Anticommuting sets for the Majorana–Hubbard model on an infinite stub chain

The γᵢ are Hermitian, with γᵢγⱼ + γⱼγᵢ = 2δᵢⱼ, and both fermion parities are allowed. A string is a Hermitian product such as iγ₁γ₂, and squares to 1. H is the sum of h over all shifts of the site numbers by multiples of 3. Enclose the ground-state energy per cell, e₀, for
  (a) h = −iγ₁γ₂ − iγ₁γ₃ − iγ₃γ₄ + γ₁γ₃γ₄γ₅ + γ₁γ₃γ₄γ₆ + γ₃γ₄γ₆γ₇
  (b) h = 2iγ₁γ₂ + iγ₁γ₃ + iγ₃γ₄ + 2γ₁γ₂γ₄γ₅ − γ₂γ₃γ₅γ₆ + 2γ₃γ₄γ₆γ₇

Bounds are rounded outwards (lower ones down, upper ones up). Percentages come from the rounded numbers as printed.

(a) Giving each term its own lowest eigenvalue, e₀ ≥ −6. After averaging the state over shifts, a string and its shifts have the same mean. These terms anticommute:
  iγ₁γ₂ with iγ₁γ₃, γ₁γ₃γ₄γ₅, γ₁γ₃γ₄γ₆
  iγ₁γ₃ with iγ₃γ₄, γ₃γ₄γ₆γ₇
  iγ₃γ₄ with iγ₄γ₅, iγ₄γ₆, γ₄γ₆γ₇γ₈, γ₄γ₆γ₇γ₉
  γ₁γ₃γ₄γ₅ with γ₁γ₃γ₄γ₆, iγ₄γ₆, γ₄γ₆γ₇γ₈, γ₄γ₆γ₇γ₉
  γ₁γ₃γ₄γ₆ with γ₃γ₄γ₆γ₇, iγ₄γ₅, iγ₆γ₇, γ₆γ₇γ₉γ₁₀
  γ₃γ₄γ₆γ₇ with iγ₄γ₅, γ₄γ₆γ₇γ₈, γ₄γ₆γ₇γ₉, iγ₇γ₈, iγ₇γ₉, γ₇γ₉γ₁₀γ₁₁, γ₇γ₉γ₁₀γ₁₂
A sum Σ aP of mutually anticommuting strings squares to Σ a², so it is at least −√(Σ a²). Splitting the terms into such groups,
  −iγ₁γ₃ − iγ₃γ₄ ≥ −√(1 + 1) = −√2
  −iγ₄γ₅ + γ₃γ₄γ₆γ₇ + γ₄γ₆γ₇γ₈ + γ₄γ₆γ₇γ₉ ≥ −√(1 + 1 + 1 + 1) = −2
and e₀ ≥ −2 − √2 ≥ −3.4143.

Putting a = ⟨P⟩ gives Σ⟨P⟩² ≤ 1 on any such set. These inequalities can be added with weights, even where the sets overlap. The weighted sets
  6 × {iγ₃γ₄, iγ₄γ₅, iγ₄γ₆}
  1 × {iγ₃γ₄, iγ₄γ₅, γ₄γ₆γ₇γ₈, γ₄γ₆γ₇γ₉}
  4 × {γ₃γ₄γ₆γ₇, iγ₄γ₅, γ₄γ₆γ₇γ₈, γ₄γ₆γ₇γ₉}
  3 × {γ₃γ₄γ₆γ₇, γ₄γ₆γ₇γ₈, γ₇γ₉γ₁₀γ₁₁, γ₇γ₉γ₁₀γ₁₂}
add up to 11⟨iγ₁γ₂⟩² + 6⟨iγ₁γ₃⟩² + 7⟨iγ₃γ₄⟩² + 11⟨γ₁γ₃γ₄γ₅⟩² + 8⟨γ₁γ₃γ₄γ₆⟩² + 7⟨γ₃γ₄γ₆γ₇⟩² ≤ 14. By Cauchy–Schwarz, with each squared coupling divided by its coefficient in that sum,
  ⟨h⟩² ≤ 14·(1/11 + 1/6 + 1/7 + 1/11 + 1/8 + 1/7) = 1403/132,
so e₀ ≥ −3.2602.

For an upper bound, start from the uniform mixture with iγ₁γ₂ = 1, repeated every three sites. With c = cos θ and s = sin θ, U = exp(iθG/2) has U†PU = cP + i·sPG if P anticommutes with G. Apply U, with all its repeats, in turn for
  G = iγ₂γ₃, c₁ = 3/5, s₁ = 4/5
  G = iγ₃γ₅, c₂ = 24/25, s₂ = 7/25
Only products of the fixed strings have nonzero means in the starting state, so ⟨iγ₁γ₂⟩ = c₁c₂ = 72/125, ⟨iγ₁γ₃⟩ = s₁c₂ = 96/125, ⟨iγ₃γ₄⟩ = c₁s₂ = 21/125, ⟨γ₁γ₃γ₄γ₅⟩ = −c₁s₁ = −12/25, ⟨γ₁γ₃γ₄γ₆⟩ = −s₁²c₂² = −9216/15625, ⟨γ₃γ₄γ₆γ₇⟩ = −c₁²s₂² = −441/15625. This gives ⟨h⟩ = −72/125 − 96/125 − 21/125 − 12/25 − 9216/15625 − 441/15625 ≤ −2.6100.

Hence −3.2602 ≤ e₀ ≤ −2.6100, a gap of 25% of the trial energy's depth below the spectrum's mean (at 0). A ring of 18 sites gives −2.887 (uncertified).

(b) Term by term, e₀ ≥ −9. These terms anticommute:
  iγ₁γ₂ with iγ₁γ₃, γ₂γ₃γ₅γ₆
  iγ₁γ₃ with iγ₃γ₄, γ₁γ₂γ₄γ₅, γ₂γ₃γ₅γ₆, γ₃γ₄γ₆γ₇
  iγ₃γ₄ with γ₁γ₂γ₄γ₅, γ₂γ₃γ₅γ₆, iγ₄γ₅, iγ₄γ₆, γ₄γ₅γ₇γ₈
  γ₁γ₂γ₄γ₅ with γ₃γ₄γ₆γ₇, iγ₄γ₆, γ₅γ₆γ₈γ₉
  γ₂γ₃γ₅γ₆ with iγ₄γ₅, iγ₄γ₆, iγ₆γ₇, γ₄γ₅γ₇γ₈, γ₆γ₇γ₉γ₁₀
  γ₃γ₄γ₆γ₇ with iγ₄γ₅, γ₅γ₆γ₈γ₉, iγ₇γ₈, iγ₇γ₉, γ₇γ₈γ₁₀γ₁₁
Grouping the terms,
  iγ₃γ₄ + 2iγ₄γ₅ ≥ −√(1 + 4) = −√5
  iγ₄γ₆ − γ₂γ₃γ₅γ₆ + 2γ₄γ₅γ₇γ₈ + 2γ₆γ₇γ₉γ₁₀ ≥ −√(1 + 1 + 4 + 4) = −√10
and e₀ ≥ −√5 − √10 ≥ −5.3984.

The weighted sets
  2 × {iγ₃γ₄, γ₂γ₃γ₅γ₆, iγ₄γ₅, iγ₄γ₆}
  1 × {γ₃γ₄γ₆γ₇, γ₅γ₆γ₈γ₉, iγ₇γ₈, iγ₇γ₉}
  3 × {γ₂γ₃γ₅γ₆, iγ₄γ₆, γ₄γ₅γ₇γ₈, γ₆γ₇γ₉γ₁₀}
add up to 3⟨iγ₁γ₂⟩² + 6⟨iγ₁γ₃⟩² + 2⟨iγ₃γ₄⟩² + 3⟨γ₁γ₂γ₄γ₅⟩² + 6⟨γ₂γ₃γ₅γ₆⟩² + 4⟨γ₃γ₄γ₆γ₇⟩² ≤ 6. By Cauchy–Schwarz,
  ⟨h⟩² ≤ 6·(4/3 + 1/6 + 1/2 + 4/3 + 1/6 + 4/4) = 27,
so e₀ ≥ −3√3 ≥ −5.1962.

For an upper bound, start from the uniform mixture with iγ₁γ₂ = −1, repeated every three sites. Apply U, with all its repeats, for
  G = iγ₃γ₅, c₁ = 15/17, s₁ = 8/17
Then ⟨iγ₁γ₂⟩ = −c₁ = −15/17, ⟨iγ₁γ₃⟩ = ⟨γ₂γ₃γ₅γ₆⟩ = 0, ⟨iγ₃γ₄⟩ = −s₁ = −8/17, ⟨γ₁γ₂γ₄γ₅⟩ = −c₁² = −225/289, ⟨γ₃γ₄γ₆γ₇⟩ = −s₁² = −64/289. This gives ⟨h⟩ = 2·(−15/17) − 8/17 + 2·(−225/289) + 2·(−64/289) = −72/17 ≤ −4.2352.

Hence −5.1962 ≤ e₀ ≤ −4.2352, a gap of 23% of the trial energy's depth below the spectrum's mean (at 0). A ring of 18 sites gives −4.614.